Barta bounds for the 2pσ level of NaF¹⁹⁺ at R = 0.4

An electron in ℝ³ has H = −½Δ − 11/r_A − 9/r_B in atomic units, with A and B fixed 0.4 apart. With ξ = (r_A+r_B)/0.4 and η = (r_B−r_A)/0.4, 2pσ is f(ξ)g(η), where f has no node and g has one node. We enclose its energy E without any integral.

Bounds are rounded outwards (lower ones down, upper ones up). Gaps come from the printed bounds.

For E = −(25/2)p², 2r_Ar_B(H−E) acts on fg as the sum of
X = −(ξ²−1)∂² − 2ξ∂ + p²(ξ²−1) − 8ξ and Y = −(1−η²)∂² + 2η∂ + p²(1−η²) − 0.8η.
X's lowest eigenvalue α and Y's second β grow with p and cancel at 2pσ, so α + β ≥ 0 at some p proves E ≥ −(25/2)p². Barta's inequality, applied between the nodes, keeps them within the ranges of Xf/f and Yg/g for trial functions with the right numbers of nodes. These ratios have poles unless Xf and Yg vanish at the nodes.

From below, take p = 2.305, t = (ξ−1)/(ξ+1) in [0,1), and f = (ξ+1)^(0.74) e^(−2.305ξ)h(t). Then Xf/f has the term (4.61×1.74 − 8)ξ ≥ 0.0214, and the rest is −4.1514 − 0.5476t − [t(1−t)²h″ + (1 − 9.74t − 0.48t²)h′]/h. Put h = exp(∫v dt) with v = 0.06. That makes the rest
−4.2114 + 0.0332t + 0.036t² − 0.0036t³,
which runs from −4.2114 at t = 0 to −4.1458 at 1. Adding the ξ term's 0.0214, α ≥ −4.190.
Put g = (η−0.34)exp(∫v dη) with v = ℓ + (η−0.34)(1.1 − 0.04η − 0.14η²), where ℓ ≈ 0.3844 has the least degree that makes Yg vanish at 0.34. Then Yg/g = 5.3130 − 0.8η − 5.3130η² − (1−η²)(1.1137 + 0.0385η + 0.8203η² + 0.0140η³ − 0.3118η⁴ − 0.0021η⁵ + 0.0196η⁶) + 2η(0.0104 + 1.1136η + 0.0076η² − 0.14η³) − (−0.0614 − 0.8489η − 2.48η² + 0.08η³ + 0.28η⁴), the last bracket coming from differentiating the factor (η−0.34). That is
4.2607 + 0.0313η − 0.3124η² − 0.0403η³ + 0.5720η⁴ + 0.0161η⁵ − 0.3314η⁶ − 0.0021η⁷ + 0.0196η⁸,
whose turning and end values are 4.2037 at η = −1, 4.2085 at −0.93, 4.1954 at −0.64, 4.2615 at 0.05, 4.2175 at 0.66, 4.2227 at 0.88 and 4.2136 at 1. So β ≥ 4.195, α + β ≥ 0.005, and E ≥ −(25/2)(2.305)² ≥ −66.42. Here and below, coefficients are shown rounded, but each step and value uses the exact ones.

From above, take p = 2.295, and f = (ξ+1)^(0.742) e^(−2.295ξ)h(t). Then Xf/f has the term (4.59×1.742 − 8)ξ ≤ −0.00422, and the rest is −4.1478 − 0.5506t − [t(1−t)²h″ + (1 − 9.696t − 0.484t²)h′]/h. Put h = exp(∫v dt) with v = 0.054. That makes the rest
−4.2018 − 0.0299t + 0.0320t² − 0.0029t³,
whose turning and end values are −4.2018 at t = 0, −4.2091 at 0.50 and −4.2026 at 1. Adding the ξ term's −0.00422, α ≤ −4.206.
Put g = (η−0.336)exp(∫v dη) with v = ℓ + (η−0.336)(1.104 − 0.031η − 0.149η²), where ℓ ≈ 0.3788 has the least degree that makes Yg vanish at 0.336. Then Yg/g = 5.2670 − 0.8η − 5.2670η² − (1−η²)(1.1145 + 0.0555η + 0.7952η² + 0.0402η³ − 0.3317η⁴ − 0.0057η⁵ + 0.0222η⁶) + 2η(0.0078 + 1.1144η + 0.0191η² − 0.149η³) − (−0.0465 − 0.8195η − 2.506η² + 0.062η³ + 0.298η⁴)
= 4.1991 − 0.0204η − 0.2129η² − 0.0085η³ + 0.5310η⁴ + 0.0458η⁵ − 0.3539η⁶ − 0.0057η⁷ + 0.0222η⁸,
whose turning and end values are 4.1741 at η = −1, 4.1990 at −0.84, 4.1835 at −0.50, 4.1996 at −0.05, 4.1632 at 0.54, 4.1988 at 0.96 and 4.1966 at 1. So β ≤ 4.200, α + β ≤ −0.006, and E ≤ −(25/2)(2.295)² ≤ −65.83.

At p = 2.305, α's floor −4.190 becomes −4.68 without the coefficient 0.06. At p = 2.305, β's floor 4.195 becomes 3.95 with the node 0.34 at 0.29, 4.09 with the node 0.34 at 0.39, 1.25 without the coefficient 1.1, 4.09 without the coefficient −0.04 and 4.01 without the coefficient −0.14. Without (ξ+1)^(0.74), Xf/f would fall like −3.39ξ and give no bound.

Tuning p, the nodes and the polynomials in the two exponents, of the listed degrees in t and η, gives these bounds on E. It starts from a fit to the finite-difference results below. The slack is how far the floors lie under α and β at the true p.
degrees | lower | upper | gap/(−E) | slack under α, β | time
0, 1 | −124 | −42 | 124% | 0.5, 2 | 90 ms
0, 2 | −72.4 | −63.4 | 14% | 0.5, 0.08 | 90 ms
1, 3 | −67.1 | −64.9 | 3.3% | 0.0002, 0.08 | 0.2 s
1, 4 | −66.17 | −65.93 | 0.36% | 0.0002, 0.008 | 0.1 s
2, 5 | −66.16 | −66.02 | 0.21% | 1×10⁻⁵, 0.007 | 0.2 s
3, 7 | −66.0727 | −66.0644 | 0.013% | <10⁻⁶, 0.0004 | 0.2 s
4, 9 | −66.06817 | −66.06758 | 0.00089% | <10⁻⁶, 3×10⁻⁵ | 0.2 s

Finite differences, uncertified, give E ≈ −66.0678 and α = −β ≈ −4.198, with g vanishing at η ≈ 0.337.